Lattice gas on the 1/5-depleted square lattice, with V₁, V₁′ and W

The infinite 1/5-depleted square lattice consists of the integer points (x, y) with x + 2y not divisible by 5, with metric R² = x² + y². Each site has an occupation n = 0 or 1, and H = Σ V nᵢnⱼ + Σ W nᵢnⱼnₖ, counting each pair once, with couplings labelled by symmetry class. W acts on every image of the right triangle (1,0), (0,1), (1,1) (1 per site).

class | R² | example | pairs per site
1 | 1 | (1,0) to (2,0) | 1
1′ | 1 | (0,1) to (1,1) | 1/2

Bound the least energy per site E₀ at each density θ from 0 to 1, for (V₁, V₁′, W) = (5, 5, 2), (4, −1, 1), (8, 5, −1), (4, −3, −1) and (−20, 21, 1).

With spatial averages θ = ⟨n⟩, P = ⟨nᵢnⱼ⟩ and T = ⟨nᵢnⱼnₖ⟩, the energy per site is E = V₁P₁ + (1/2)V₁′P₁′ + WT. An inequality that holds in every state of a small cluster can be averaged over all the cluster's symmetry images. That makes it a linear constraint on these moments in any configuration, periodic or not. Below, a, b, c, … are the values on a cluster's sites, in order, and brackets give the classes of their pairs. Coexisting domains of two structures attain the chord between their points (θ, E). Kanamori's method proves a chord to be E₀ by writing E minus the chord as a sum of nonnegative terms.

For (5, 5, 2), E = 5P₁ + (5/2)P₁′ + 2T. A search of periodic cells suggests these structures, with moments (θ, P₁, P₁′, T):
I: the empty lattice; (0, 0, 0, 0); E = 0
II: particles only where x + y ≡ 0 mod 2 (8-site cell); (1/2, 0, 0, 0); E = 0
III: vacancies only where 2x − y ≡ 1, 4, 8, 12 mod 15 (12-site cell); (2/3, 1/3, 1/3, 0); E = 5/2
IV: the full lattice; (1, 1, 1, 1); E = 19/2

Chord I–II is exact, as E = 5P₁ + (5/2)P₁′ + 2T ≥ 0.
On the pair a (0,1), b (1,1) [in class 1′], L₁ = ⟨(1−a)(1−b)⟩ = 1 − 2θ + P₁′ ≥ 0.
On (1,0), (2,0) [in class 1], L₂ = ⟨(1−a)(1−b)⟩ = 1 − 2θ + P₁ ≥ 0.
Chord II–III is exact, as E − (15θ − 15/2) = (5/2)L₁ + 5L₂ + 2T ≥ 0.
On the right triangle a (1,0), b (0,1), c (1,1) [ac in class 1; bc in 1′; abc in T], L₃ = ⟨c(1−a)(1−b)⟩ = θ − P₁ − P₁′ + T ≥ 0.
Chord III–IV is exact, as E − (21θ − 23/2) = (9/2)L₁ + 7L₂ + 2L₃ ≥ 0.

So at chemical potential μ the ground state has θ = 1/2 for 0 < μ < 15 and θ = 2/3 for 15 < μ < 21. A linear program at fixed θ also bounds E₀, starting from the range that the one-site moment leaves each term alone (Fréchet's inequalities). At the θ of II and III these already give E₀ ≥ 0 and 5/2, which they attain. The L add nothing there.

For (4, −1, 1), E = 4P₁ − (1/2)P₁′ + T. The candidates are:
I: θ = 0, E = 0
V: particles only where 2x − y ≡ 1, 4 mod 5 (4-site cell); (1/2, 0, 1/2, 0); E = −1/4
III: θ = 2/3, E = 7/6
IV: θ = 1, E = 9/2

Chord I–V is exact, as E + (1/2)θ = (1/2)L₃ + (9/2)P₁ + (1/2)T ≥ 0.
Chord V–III is exact, as E − ((17/2)θ − 9/2) = (9/2)L₂ + (1/2)L₃ + (1/2)T ≥ 0.
Chord III–IV is exact, as E − (10θ − 11/2) = (1/2)L₁ + 5L₂ + L₃ ≥ 0.
So θ = 1/2 for −1/2 < μ < 17/2 and θ = 2/3 for 17/2 < μ < 10.

For (8, 5, −1), E = 8P₁ + (5/2)P₁′ − T. The candidates are:
I: θ = 0, E = 0
II: θ = 1/2, E = 0
IV: θ = 1, E = 19/2

On (1,0), (0,1), (1,1) [ac in class 1; abc in T], L₄ = ⟨ac(1−b)⟩ = P₁ − T ≥ 0.
Chord I–II is exact, as E = L₄ + 7P₁ + (5/2)P₁′ ≥ 0.
Chord II–IV is exact, as E − (19θ − 19/2) = (5/2)L₁ + 7L₂ + L₄ ≥ 0.
So θ = 1/2 for 0 < μ < 19. At θ = 1/2 the linear program's bound, with Fréchet's inequalities always kept, drops from 0 to −1/2 without L₄. No other single L matters there.

For (4, −3, −1), E = 4P₁ − (3/2)P₁′ − T. The candidates are:
I: θ = 0, E = 0
V: θ = 1/2, E = −3/4
IV: θ = 1, E = 3/2

Chord I–V is exact, as E + (3/2)θ = (3/2)L₃ + (5/2)L₄ + 3P₁ ≥ 0.
Chord V–IV is exact, as E − ((9/2)θ − 3) = 3L₂ + (3/2)L₃ + (5/2)L₄ ≥ 0.
So θ = 1/2 for −3/2 < μ < 9/2. At θ = 1/2 the linear program's bound drops from −3/4 to −5/4 without L₄. No other single L matters there.

For (−20, 21, 1), E = −20P₁ + (21/2)P₁′ + T. The candidates are:
I: θ = 0, E = 0
VI: particles only where 3x + y ≡ 1, 2, 8, 9 mod 10 (8-site cell); (1/2, 1/2, 0, 0); E = −10
IV: θ = 1, E = −17/2

On the sites of L₂, L₅ = ⟨b(1−a)⟩ = θ − P₁ ≥ 0.
Chord I–VI is exact, as E + 20θ = 20L₅ + (21/2)P₁′ + T ≥ 0.
Chord VI–IV is exact, as E − (3θ − 23/2) = (23/2)L₁ + L₃ + 19L₅ ≥ 0.
So θ = 1/2 for −20 < μ < 3.

The searches whose results were kept took 0.3 s.